Ground-state bootstrap of a chain of quartic oscillators

On the whole of ℝ³, with ħ = 1, H = ½(p_x² + p_y² + p_z²) + V and
  V = 0.5(x² + y² + z²) + (x⁴ + y⁴ + z⁴) + 3yz + 3(x² − y²)².
Bound the ground energy E₀ on both sides.

Bounds, including derived ones, are rounded outwards (lower ones down, upper ones up). Widths and growth factors come from the printed numbers, and keep two significant digits.

Expanded, V = 4x⁴ − 6x²y² + 4y⁴ + z⁴ + 0.5x² + 0.5y² + 3yz + 0.5z². The ground state is invariant under x → −x and (y, z) → (−y, −z). The partial derivatives of V are
  V_x = 16x³ − 12xy² + x
  V_y = −12x²y + 16y³ + y + 3z
  V_z = 4z³ + 3y + z
Stationarity, ⟨[H, O]⟩ = 0, gives
  O = xp_x: ⟨p_x²⟩ = 16⟨x⁴⟩ − 12⟨x²y²⟩ + ⟨x²⟩
  O = yp_y: ⟨p_y²⟩ = −12⟨x²y²⟩ + 16⟨y⁴⟩ + ⟨y²⟩ + 3⟨yz⟩
  O = zp_z: ⟨p_z²⟩ = 4⟨z⁴⟩ + 3⟨yz⟩ + ⟨z²⟩
  O = yp_z − zp_y: 12⟨x²yz⟩ − 16⟨y³z⟩ + 4⟨yz³⟩ + 3⟨y²⟩ − 3⟨z²⟩ = 0
So E₀ = ⟨ε⟩, with ε = 12x⁴ − 18x²y² + 12y⁴ + 3z⁴ + x² + y² + 6yz + z².

Every state has ⟨O†O⟩ ≥ 0, and the ground state also has ⟨O†[H, O]⟩ ≥ 0, as O cannot lower its energy. For O = ∂_x + W, with a polynomial W, these are ⟨P⟩ ≥ 0 and ⟨N⟩ ≥ 0, where
  P = xV_x + W² − W_x, N = ½V_xx − 2WV_x + 0.5|∇W|², and likewise in the other variables.

From below:
  O = ∂_x + 1.3x: P₁ = 16x⁴ − 12x²y² + 2.69x² − 1.3
  O = ∂_y + 1.7y + 0.9z: P₂ = −12x²y² + 16y⁴ + 3.89y² + 6.06yz + 0.81z² − 1.7
  O = ∂_z + 0.9y + 1.5z: P₃ = 4z⁴ + 0.81y² + 5.7yz + 3.25z² − 1.5
  ε − 0.5P₁ − 0.5P₂ − 0.5P₃ = 4x⁴ − 6x²y² + 4y⁴ + z⁴ − 0.345x² − 1.35y² + 0.12yz − 1.03z² + 2.25
This equals 1.5 + vᵀGv, where the positive pivots of G's Gaussian elimination show that it is a sum of squares:
  v = (z², yz, y², x², 1), G = [1, 0, −0.1, 0, −0.515; 0, 0.2, 0, 0, 0.06; −0.1, 0, 4, −3, −0.675; 0, 0, −3, 4, −0.1725; −0.515, 0.06, −0.675, −0.1725, 0.75], pivots ≈ 1.0, 0.20, 4.0, 1.7, 0.038
Hence E₀ ≥ 1.5.

From above:
  O = ∂_x + 5.3x: N₄ = −169.6x⁴ + 127.2x²y² + 13.4x² − 6y² + 14.545
  O = ∂_y + 5.7y + 0.2z: N₅ = 136.8x²y² + 4.8x²yz − 182.4y⁴ − 6.4y³z − 6x² + 12.6y² − 34.6yz − 1.2z² + 16.765
  O = ∂_z + 0.2y + 3.2z: N₆ = −1.6yz³ − 25.6z⁴ − 1.2y² − 19.6yz − 0.4z² + 5.64
  −ε − 0.096N₄ − 0.087N₅ − 0.14N₆ = 4.2816x⁴ − 6.1128x²y² − 0.4176x²yz + 3.8688y⁴ + 0.5568y³z + 0.224yz³ + 0.584z⁴ − 1.7644x² − 1.3522y² − 0.2458yz − 0.8396z² − 3.644475
This equals −5.3 + vᵀGv:
  v = (z², yz, y², x², 1), G = [0.584, 0.112, −0.04, 0, −0.4198; 0.112, 0.08, 0.2784, −0.2088, −0.1229; −0.04, 0.2784, 3.8688, −3.0564, −0.6761; 0, −0.2088, −3.0564, 4.2816, −0.8822; −0.4198, −0.1229, −0.6761, −0.8822, 1.655525], pivots ≈ 0.58, 0.059, 2.5, 1.9, 0.10
Hence E₀ ≤ 5.3.

Give weight 1 to x, y and z and weight 2 to each momentum. Both conditions, for all O up to a total weight, and stationarity, for products of two such O, form a semidefinite program in the moments. Its least and greatest ⟨H⟩ bound E₀, and its duals are checked exactly. The width between the bounds is relative to the zero-point energy, E₀ − min V ≈ 3.06.

constraints | free moments | lower | upper | width | seconds
⟨V⟩ with position moments only | 13 | −0.2785 | none | — | 0.03
weight 2, without ⟨O†[H, O]⟩ ≥ 0 | 12 | 1.57 | none | — | 0.04
weight 2 (13 operators) | 12 | 1.57 | 5.14 | 1.2 | 0.06
weight 3 (32 operators) | 32 | 2.762 | 2.964 | 0.066 | 0.2
weight 4 (71 operators) | 65 | 2.77827 | 2.7844 | 0.0020 | 0.8
weight 5 (140 operators) | 129 | 2.7786113 | 2.778635 | 7.7×10⁻⁶ | 7
weight 6 (259 operators) | 225 | 2.77861472 | 2.77861493 | 6.9×10⁻⁸ | 95

Trial states give E₀ ≤ 2.91 (Hartree product) and E₀ ≤ 2.77861484 (24 oscillator states a variable). The bootstrap's upper bound passes the first at weight 4.

With constraints left out at weight 4, each bound's distance from the opposite end of the best interval, [2.77861472, 2.77861484], grows by the factor in brackets:

restriction | lower | upper
momenta appear in no product | 2.746 (×95) | 4.81 (×350)
no O above weight 2 mixes variables | 2.757 (×63) | 2.90 (×21)
⟨O†O⟩ only without momenta | 2.06 (×2100) | 3.16 (×66)
⟨O†[H, O]⟩ ≥ 0 only to weight 3, stationarity kept | 2.762 (×48) | 2.964 (×32)
no O of weight 4 acts on x | 2.7706 (×23) | 2.855 (×13)

The same constraints bound other means. The further columns are uncertified.

mean of | certified at weight 4 | a loose optimum at weight 2, without ⟨O†[H, O]⟩ ≥ 0 | Hartree product state
x² | [0.1988, 0.2005] | 0.39 | 0.19
y² | [0.2153, 0.2178] | 0.46 | 0.19
z² | [0.2906, 0.2925] | 0.52 | 0.26
x²y² | [0.0493, 0.0504] | 0.18 | 0.037
yz | [−0.0792, −0.0770] | −0.29 | 0 within 10⁻⁴
x²z² | [0.0587, 0.0599] | 0.20 | 0.050
x⁴ | [0.10649, 0.10711] | 0.15 | 0.099
p_x² | [1.3080, 1.3123] | 0.64 | 1.33

The covariance of x² and y² is in [0.0056, 0.0076], so they are correlated. O = −0.69y + z − 0.1x²y + 0.01x²z + 0.11y³ has zero mean, ⟨O[H, O]⟩ ≤ 0.7115 and ⟨O²⟩ ≥ 0.4843, so E₁ − E₀ ≤ 1.470 (diagonalization gives 1.442). The variance of z is at least 0.29, so the dipole sum rule makes its polarizability at least 4 × 0.29² ≥ 0.336.